A strict-correlation bound on the ground state of two electrons hopping on 6 sites of a kagome lattice

A finite lattice model has two spin-polarized electrons, at most one per site. Along two unit vectors at 60°, the sites are A (3,0), B (0,1), C (1,1), D (2,1), E (3,1), F (1,2):

       A
  B C D E
     F

The screened pair energy 120 exp(−r/2)/r is rounded to w = 73, 29, 22, 12, 9 at squared distances r² = 1, 3, 4, 7, 9. A uniform field, adding 4 per unit of the first coordinate, gives the rounded site energies v = A 12, B 0, C 4, D 8, E 12, F 4. With n_i counting the particles on site i, the Hamiltonian is Ĥ = T + Σ v_i n_i + W, where W is the total repulsion and T hops with amplitude −t = −30 along the bonds AD, AE, BC, CD, CF, DE, DF. E₀ is its lowest eigenvalue.

Bounds are rounded outwards (lower ones down, upper ones up). Gaps come from the printed numbers.

The pair energies are
   B  C  D  E  F
A 12 29 73 73 22
B    73 22  9 29
C       73 22 73
D          73 73
E             29

Upper bounds. Without hopping, the best configuration (list of occupied sites) is BE, with repulsion 9 and site energy 12, so E₀ ≤ 21. A trial vector from diagonalizing 15 states gives E₀ ≤ −69.20, with ⟨n⟩ = A 0.35, B 0.47, C 0.37, D 0.28, E 0.37, F 0.17 (rounding makes them total 2.01). Gaps are relative to the 90.20 that hopping gains.

Lower bounds. For any potential u, Ĥ = (T + Σ (v_i + u_i) n_i) + (W − Σ u_i n_i). The first part describes free fermions, and is at least the sum of its lowest filled levels, which are rounded down here. The second is classical, and is at least its minimum over the 15 configurations.
1. Take u = 0. The filled levels sum to −71.68 − 29.88 = −101.56. The classical minimum is 9, at BE. So E₀ ≥ −92.56 (gap 26%).
2. Take u = −v, which leaves bare hopping. The filled levels sum to −78.86 − 36.90 = −115.76. The classical minimum is 9 + 12 = 21, at BE. So E₀ ≥ −94.76 (gap 28%).
3. Take the mean field of the trial occupations, Σ_{j≠i} w_ij ⟨n_j⟩, rounded and shifted: u = (22, 0, 39, 56, 17, 34). The filled levels sum to −36.60 − 12.68 = −49.28. The classical minimum is 22 − 56 = −34, at AF (tied with BD and CE). So E₀ ≥ −83.28 (gap 16%).
4. Maximize over u, which is Kohn–Sham theory with the strictly correlated functional, and round: u = (11, 0, 17, 21, 4, 10). The filled levels sum to −57.67 − 22.03 = −79.70. The classical minimum is 12 − 11 = 1, at AB (tied with AC, AF, BD and CE). So E₀ ≥ −78.70 (gap 11%).

Before u is rounded, mixtures of the free ground states and of the classical minima share one density, A 0.31, B 0.39, C 0.39, D 0.33, E 0.36, F 0.22 (uncertified). The determinant of the filled levels is itself a trial state, with energy at most −66.7. The gap of 9.50 has two sources: the trial vector lies 2.03 above step 4's sum of levels and 7.47 above its classical minimum. Eight of the vector's likeliest configurations are
configuration | repulsion W | Σu | W − Σu above its minimum | probability
CE | 22 | 21 | 0 | 0.151
BD | 22 | 21 | 0 | 0.150
BE | 9 | 4 | 4 | 0.144
AC | 29 | 28 | 0 | 0.135
AB | 12 | 11 | 0 | 0.133
CD | 73 | 38 | 34 | 0.068
AF | 22 | 21 | 0 | 0.061
EF | 29 | 14 | 14 | 0.057

Changing the hopping, with u optimized anew and each gap relative to that hopping's gain:
t | E₀ ≥, with u = 0 | E₀ ≥, best u | E₀ ≤ | gap
2 | 9.3 | 19.0369 | 19.0811 | 2.3%
5 | 1.0 | 11.96 | 12.70 | 8.9%
15 | −35.1 | −22.43 | −16.56 | 16%
30 | −92.6 | −78.70 | −69.20 | 11%
50 | −169.6 | −154.68 | −143.88 | 6.6%
200 | −748.3 | −728.80 | −719.69 | 1.2%